The lowest level of charges 1 and 1 in a plane at R = 0.33, by local energies

In atomic units and in the 2D continuum, one electron has h = −∇²/2 − 1/r₁ − 1/r₂, with the two centres fixed 0.33 apart. Bound its lowest energy E.

Final and intermediate bounds are rounded outwards (lower ones down, upper ones up), with their coefficients and those of P rounded in the safe direction. Gaps come from the printed bounds.

1. The united atom. Giving the centres 1/2 and 1/2 of the kinetic energy makes h an average of two atoms of charge 2, whose lowest level here has n = 1/2: E ≥ −2²/(1/2) = −8.

2. Separation. Put ξ = (r₁ + r₂)/0.33, η = (r₂ − r₁)/0.33, x = η² and ψ = (ξ + c)^σ·e^(−pξ)P(x), with σ = 0.66/(2p) − 1/2. Then hψ/ψ + 2p²/0.33² = (GP/P − f)/(2r₁r₂), where y = 1/(ξ + c),
f = σ[2pc + σ − 2(p(c² − 1) + c(σ − 1/2))y + (σ − 1)(c² − 1)y²] and GP = (1 − x)(p²P − 2P′ − 4xP″) + 2xP′.
By Barta's inequality, P > 0 and GP ≥ P·max f prove that h is at least −2p²/R², with R the distance between the centres. P comes from the power series, and a polynomial is nonnegative on [0, 1] if its coefficients' running sums are.
At p = 0.556, σ = 0.66/1.112 − 1/2 ≈ 0.093525, and c = 1.2 gives f ≤ 0.1336 + 0.0455y − 0.0373y² ≤ 0.1466 for 0 < y ≤ 1/2.2.
P = 1 + 0.08x has GP − 0.1466P = 0.002536 + 0.02386688x − 0.02473088x², with running sums 0.002536, 0.02640288, 0.001672.
So E ≥ −2·0.556²/0.33² ≥ −5.6775.
At p = 0.5532, σ = 0.66/1.1064 − 1/2 ≈ 0.096529, and c = 1.25 gives f ≤ 0.14282 + 0.03730y − 0.04905y² ≤ 0.14992 for 0 < y ≤ 1/2.25.
P = 1 + 0.078x + 0.0015x² has GP − 0.14992P = 0.00011024 + 0.00014635872x + 0.00036380664x² − 0.00045904536x³, with running sums 0.00011024, 0.00025659872, 0.00062040536, 0.00016136.
So E ≥ −2·0.5532²/0.33² ≥ −5.6204.

3. The reverse inequality. If GP ≤ fP everywhere, ψ is a trial state with energy at most −2p²/0.33². With c = 1.25, p = 0.5495 gives f ≥ 0.148234 + 0.038252y − 0.050871y² ≥ 0.14823.
P = 1 + 0.07687x + 0.00145x² + 0.00001x³ has GP − 0.14823P = −0.00001975 − 0.0000537743825x − 0.000088021355x² − 0.00007629066x³ − 0.0000030195025x⁴, with running sums −0.00001975, −0.0000735243825, −0.0001615457375, −0.0002378363975, −0.0002408559.
So E ≤ −2·0.5495²/0.33² ≤ −5.5454.

Result: −5.6204 ≤ E ≤ −5.5454. Relative to the trial state's total binding, 5.5454, the gaps are 44.3% (united atom), 2.4% (P of degree 1) and 1.4% (P of degree 2). Numerical separation gives −5.6167 (uncertified), 0.0037 above the lower bound and 0.0713 below the upper. At p = 0.5532, the best functions of ξ and η would have max f ≈ 0.149722 and min GP/P ≈ 0.150090 (uncertified), where the proof has 0.14992 for both.
With the centres' own energy 1/0.33, the total lies between −2.5901 and −2.5150, at least 0.515 below the separated limit −2.

Second case. One electron has h = −∇²/2 − 1/r₁ − 1/r₂, with the two centres fixed 0.66 apart.

1. The united atom. As in the last case.

2. Separation. Put ξ = (r₁ + r₂)/0.66, η = (r₂ − r₁)/0.66, x = η² and ψ = (ξ + c)^σ·e^(−pξ)P(x), with σ = 1.32/(2p) − 1/2. Then hψ/ψ + 2p²/0.66² = (GP/P − f)/(2r₁r₂), where y = 1/(ξ + c),
f = σ[2pc + σ − 2(p(c² − 1) + c(σ − 1/2))y + (σ − 1)(c² − 1)y²] and GP = (1 − x)(p²P − 2P′ − 4xP″) + 2xP′.
At p = 0.984, σ = 1.32/1.968 − 1/2 ≈ 0.17073, and c = 1.13 gives f ≤ 0.4089 + 0.0341y − 0.0392y² ≤ 0.4164 for 0 < y ≤ 1/2.13.
P = 1 + 0.27x has GP − 0.4164P = 0.011856 + 0.26074512x − 0.26142912x², with running sums 0.011856, 0.27260112, 0.011172.
So E ≥ −2·0.984²/0.66² ≥ −4.44562.
At p = 0.9667, σ = 1.32/1.9334 − 1/2 ≈ 0.18274, and c = 1.13 gives f ≤ 0.43263 + 0.03320y − 0.04135y² ≤ 0.43930 for 0 < y ≤ 1/2.13.
P = 1 + 0.2476x + 0.01487x² has GP − 0.43930P = 0.00000889 + 0.000064831164x + 0.0138993550303x² − 0.0138961471943x³, with running sums 0.00000889, 0.000073721164, 0.0139730761943, 0.000076929.
So E ≥ −2·0.9667²/0.66² ≥ −4.29068.

3. The reverse inequality. If GP ≤ fP everywhere, ψ is a trial state with energy at most −2p²/0.66². With c = 1.13, p = 0.9633 gives f ≥ 0.437349 + 0.032973y − 0.041775y² ≥ 0.43734.
P = 1 + 0.24531x + 0.01447x² + 0.00037x³ has GP − 0.43734P = −0.00001311 + 0.0000038861859x − 0.0001155698876x² + 0.000074133051x³ − 0.0003433403493x⁴, with running sums −0.00001311, −0.0000092238141, −0.0001247937017, −0.0000506606507, −0.000394001.
So E ≤ −2·0.9633²/0.66² ≤ −4.26054.

Result: −4.29068 ≤ E ≤ −4.26054. Relative to the trial state's total binding, 4.26054, the gaps are 87.8% (united atom), 4.3% (P of degree 1) and 0.71% (P of degree 2). Numerical separation gives −4.28676 (uncertified). At p = 0.9667, the best functions of ξ and η would have max f ≈ 0.439157 and min GP/P ≈ 0.440125 (uncertified), where the proof has 0.43930 for both.
With the centres' own energy 1/0.66, the total lies between −2.77553 and −2.74538, at least 0.74538 below the separated limit −2.

Third case. One electron has h = −∇²/2 − 1/r₁ − 1/r₂, with the two centres fixed 0.99 apart.

1. The united atom. As in the last case.

2. Separation. Put ξ = (r₁ + r₂)/0.99, η = (r₂ − r₁)/0.99, x = η² and ψ = (ξ + c)^σ·e^(−pξ)P(x), with σ = 1.98/(2p) − 1/2. Then hψ/ψ + 2p²/0.99² = (GP/P − f)/(2r₁r₂), where y = 1/(ξ + c),
f = σ[2pc + σ − 2(p(c² − 1) + c(σ − 1/2))y + (σ − 1)(c² − 1)y²] and GP = (1 − x)(p²P − 2P′ − 4xP″) + 2xP′.
At p = 1.37, σ = 1.98/2.74 − 1/2 ≈ 0.22263, and c = 1 gives f ≤ 0.660 + 0.124y ≤ 0.722 for 0 < y ≤ 1/2.
P = 1 + 0.57x has GP − 0.722P = 0.0149 + 1.061393x − 1.069833x², with running sums 0.0149, 1.076293, 0.00646.
So E ≥ −2·1.37²/0.99² ≥ −3.83002.
At p = 1.324, σ = 1.98/2.648 − 1/2 ≈ 0.24773, and c = 1.08 gives f ≤ 0.7699 + 0.0259y − 0.0310y² ≤ 0.7754 for 0 < y ≤ 1/2.08.
P = 1 + 0.488x + 0.056x² has GP − 0.7754P = 0.001576 + 0.004081088x + 0.095291968x² − 0.098166656x³, with running sums 0.001576, 0.005657088, 0.100949056, 0.0027824.
So E ≥ −2·1.324²/0.99² ≥ −3.57714.
At p = 1.3212, σ = 1.98/2.6424 − 1/2 ≈ 0.24932, and c = 1.08 gives f ≤ 0.77367 + 0.02538y − 0.03114y² ≤ 0.77885 for 0 < y ≤ 1/2.08.
P = 1 + 0.4833x + 0.0545x² + 0.0027x³ has GP − 0.77885P = 0.00011944 + 0.000846065352x + 0.000052499128x² + 0.004676608008x³ − 0.004713037488x⁴, with running sums 0.00011944, 0.000965505352, 0.00101800448, 0.005694612488, 0.000981575.
So E ≥ −2·1.3212²/0.99² ≥ −3.56203.

3. The reverse inequality. If GP ≤ fP everywhere, ψ is a trial state with energy at most −2p²/0.99². With c = 1.08, p = 1.3187 gives f ≥ 0.777074 + 0.024958y − 0.031262y² ≥ 0.77707.
P = 1 + 0.48095x + 0.05396x² + 0.00263x³ + 0.00006x⁴ has GP − 0.77707P = −0.00000031 − 0.0000640340945x + 0.0000066348669x² + 0.0000149917123x³ − 0.0006757763033x⁴ − 0.0001043381814x⁵, with running sums −0.00000031, −0.0000643440945, −0.0000577092276, −0.0000427175153, −0.0007184938186, −0.000822832.
So E ≤ −2·1.3187²/0.99² ≤ −3.54855.

Result: −3.56203 ≤ E ≤ −3.54855. Relative to the trial state's total binding, 3.54855, the gaps are 125% (united atom), 7.9% (P of degree 1), 0.81% (P of degree 2) and 0.38% (P of degree 3). Numerical separation gives −3.56032 (uncertified). At p = 1.3212, the best functions of ξ and η would have max f ≈ 0.778733 and min GP/P ≈ 0.779466 (uncertified), where the proof has 0.77885 for both.
With the centres' own energy 1/0.99, the total lies between −2.55193 and −2.53844, at least 0.53844 below the separated limit −2.